Slowest relaxation of a stirred mixture of 4 species

N particles react by
A + B ⇌ A + C, k = 2 forward, 4 back
A + D ⇌ B + C, k = 2 forward, 9 back
A + D ⇌ 2C, k = 2 forward, 18 back
2B ⇌ B + C, k = 2 forward, 4 back
2B ⇌ 2C, k = 1 forward, 4 back
B + C ⇌ 2C, k = 1 forward, 2 back
B + D ⇌ C + D, k = 1 forward, 2 back
at rates k·nn′/N, or k·n(n − 1)/N for like reactants. Bound the master equation's least nonzero decay rate Δ, over all compositions, as N → ∞.

All bounds are rounded outwards (lower ones down, upper ones up). The percentage width comes from the printed bounds.

Write dp/dt = −Hp/N. Detailed balance holds at A:B:C:D = 3:2:1:3, so H is similar to a sum of positive terms hᵢⱼ, one for each pair of particles. It conserves n(B) + n(C) + 2n(D). Two particles: H = [[2,−4], [−2,4]] on AB,AC; H = [[4,0,−9,−36], [0,6,−4,−8], [−2,−4,14,−4], [−2,−2,−1,48]] on AD,BB,BC,CC; H = [[1,−2], [−1,2]] on BD,CD; and H = 0 on any other pair. So a pair term has norm at most 49.952.

Upper bounds. The fractions obey a′ = −4ad + 9bc + 18c², b′ = −2ab + 4ac + 2ad − 4b² − 6bc − bd + 10c² + 2cd, c′ = 2ab − 4ac + 6ad + 4b² − 12bc + bd − 46c² − 2cd, d′ = −4ad + 9bc + 18c². Near an equilibrium, linear observables are eigenfunctions up to an error of order 1/√N, so each nonzero eigenvalue x of the linearized dynamics is at least Δ. Among the species present, its matrix is minus the Jacobian. For absent species it is instead minus the rate matrix of one such particle in that background, which counts as lost when a reaction leaves two of them. A search for equilibria with low x gave these examples. By composition A:B:C:D,
1:0:0:0 has [[0,0,0,0], [0,2,−4,0], [0,−2,4,0], [0,0,0,4]], x²(x − 4)(x − 6) = 0, so Δ ≤ 4.
0:0:0:1 has [[4,0,0,0], [0,1,−2,0], [0,−1,2,0], [0,0,0,0]], x²(x − 3)(x − 4) = 0, so Δ ≤ 3.
1:4:2:36 has [[144,−18,−108,4], [−72,82,−92,−2], [−216,−46,308,−6], [144,−18,−108,4]]/43, x²(1849x² − 23134x + 53436) = 0, so Δ ≤ 3.057.
3:2:1:3 has [[12,−9,−54,12], [−6,31,−26,−6], [−18,−13,134,−18], [12,−9,−54,12]]/9, x²(3x² − 63x + 212) = 0, so Δ ≤ (63 − 5√57)/6 ≤ 4.209.
3:4:2:12 has [[48,−18,−108,12], [−24,62,−52,−6], [−72,−26,268,−18], [48,−18,−108,12]]/21, x²(49x² − 910x + 2756) = 0, so Δ ≤ (65 − √1469)/7 ≤ 3.811.

Lower bounds. H² sums products of pair terms that coincide (≥ 0), share one particle (T) or are disjoint (R ≥ 0). If T + tR ≥ κH for n particles and some fixed t, averaging over the n-subsets of N particles gives T + tR(n − 3)/(N − 3) ≥ κH(N − 2)/(n − 2). For large N the left side is at most H², so Δ ≥ κ/(n − 2). For n = 3, κ is the least generalized eigenvalue away from the zero mode. On the classes of connected states on which H acts:
AAB,AAC: H = [[4,−8], [−4,8]], T = [[24,−48], [−24,48]], κ = 6
AAD,ABB,ABC,ACC: H = [[8,0,−9,−36], [0,10,−8,−8], [−4,−8,20,−12], [−4,−2,−3,56]], T = [[32,36,−18,−360], [16,88,−120,−16], [−8,−120,266,−512], [−40,−4,−128,888]], 91κ³ − 2756κ² + 20700κ − 23936 = 0, κ = 1.408
ABD,ACD,BBB,BBC,BCC,CCC: H = [[7,−6,0,−18,−36,0], [−3,10,0,0,−18,−108], [0,0,18,−8,−8,0], [−2,0,−12,34,−12,−24], [−2,−2,−6,−6,76,−12], [0,−2,0,−2,−2,144]], T = [[54,0,108,−270,−828,1512], [0,234,108,270,−972,−10908], [8,16,264,−224,−240,288], [−30,60,−336,872,−816,−2880], [−46,−108,−180,−408,3164,−1848], [14,−202,36,−240,−308,13836]], κ = 2.285
ADD,BBD,BCD,CCD: H = [[8,0,−9,−36], [0,8,−6,−8], [−4,−6,17,−8], [−4,−2,−2,52]], T = [[32,18,−27,−252], [8,42,−56,−16], [−12,−56,134,−204], [−28,−4,−51,472]], 64κ³ − 1217κ² + 6516κ − 8879 = 0, κ = 2.087
BDD,CDD: H = [[2,−4], [−2,4]], T = [[6,−12], [−6,12]], κ = 3
So Δ ≥ 1.40.
For n = 4, t = 1, κ is the least generalized eigenvalue away from the zero mode. On the classes of connected states on which H acts:
AAAB,AAAC: H = [[6,−12], [−6,12]], T + R = [[72,−144], [−72,144]], κ = 12
AAAD,AABB,AABC,AACC: H = [[12,0,−9,−36], [0,14,−12,−8], [−6,−12,26,−20], [−6,−2,−5,64]], T + R = [[96,72,−36,−720], [48,240,−320,32], [−24,−320,668,−1248], [−120,8,−312,1936]], 157κ³ − 8952κ² + 130576κ − 345856 = 0, κ = 3.390
AABD,AACD,ABBB,ABBC,ABCC,ACCC: H = [[13,−10,0,−18,−36,0], [−5,18,0,0,−18,−108], [0,0,24,−12,−8,0], [−4,0,−18,42,−20,−24], [−4,−4,−6,−10,86,−24], [0,−4,0,−2,−4,156]], T + R = [[196,−112,216,−378,−1188,2376], [−56,612,108,378,−1008,−12852], [32,32,600,−544,−224,480], [−84,168,−816,1716,−1840,−3024], [−132,−224,−168,−920,5032,−4632], [44,−476,60,−252,−772,17652]], κ = 9.008
the 9 states connected to AADD: κ = 5.217
ABDD,ACDD,BBBD,BBCD,BCCD,CCCD: H = [[12,−8,0,−18,−36,0], [−4,16,0,0,−18,−108], [0,0,21,−10,−8,0], [−4,0,−15,38,−16,−24], [−4,−4,−6,−8,81,−18], [0,−4,0,−2,−3,150]], T + R = [[162,−44,162,−360,−1080,1944], [−22,544,108,324,−1026,−12096], [24,32,426,−376,−240,384], [−80,144,−564,1294,−1268,−2976], [−120,−228,−180,−634,4128,−3084], [36,−448,48,−248,−514,15828]], κ = 6.449
ADDD,BBDD,BCDD,CCDD: H = [[12,0,−9,−36], [0,10,−8,−8], [−6,−8,20,−12], [−6,−2,−3,56]], T + R = [[96,36,−54,−504], [24,100,−132,−16], [−36,−132,302,−464], [−84,−4,−116,984]], 91κ³ − 3294κ² + 34060κ − 92776 = 0, κ = 4.299
BDDD,CDDD: H = [[3,−6], [−3,6]], T + R = [[18,−36], [−18,36]], κ = 6
So Δ ≥ 1.69.

Lower bounds on Δ as n grows. Knabe's version uses only the n-particle gap ε and the pair term's norm, and the other columns are κ/(n − 2):
n | largest matrix | gap ε of H ≥ | Knabe (ε − 49.952)/(n − 2) | t = 0 | t = 1 | t = 100 | seconds
3 | 6 | 6 | none | 1.40 | 1.40 | 1.40 | 0.05
4 | 9 | 9 | none | 1.69 | 1.69 | 1.70 | 0.07
5 | 12 | 12 | none | 1.90 | 1.90 | 1.90 | 0.07
7 | 20 | 17.22 | none | 2.19 | 2.19 | 2.19 | 0.1
10 | 36 | 24.85 | none | 2.36 | 2.36 | 2.37 | 0.2
15 | 72 | 38 | none | 2.46 | 2.46 | 2.46 | 0.4
25 | 182 | 65.32 | 0.668 | 2.58 | 2.58 | 2.58 | 2

So 2.58 ≤ Δ ≤ 3, a width of 14% of the upper bound. A worst state (uncertified) at n = 25, t = 100 has mean composition 2:3:1:94%, against 0:0:0:100% for the best equilibrium above.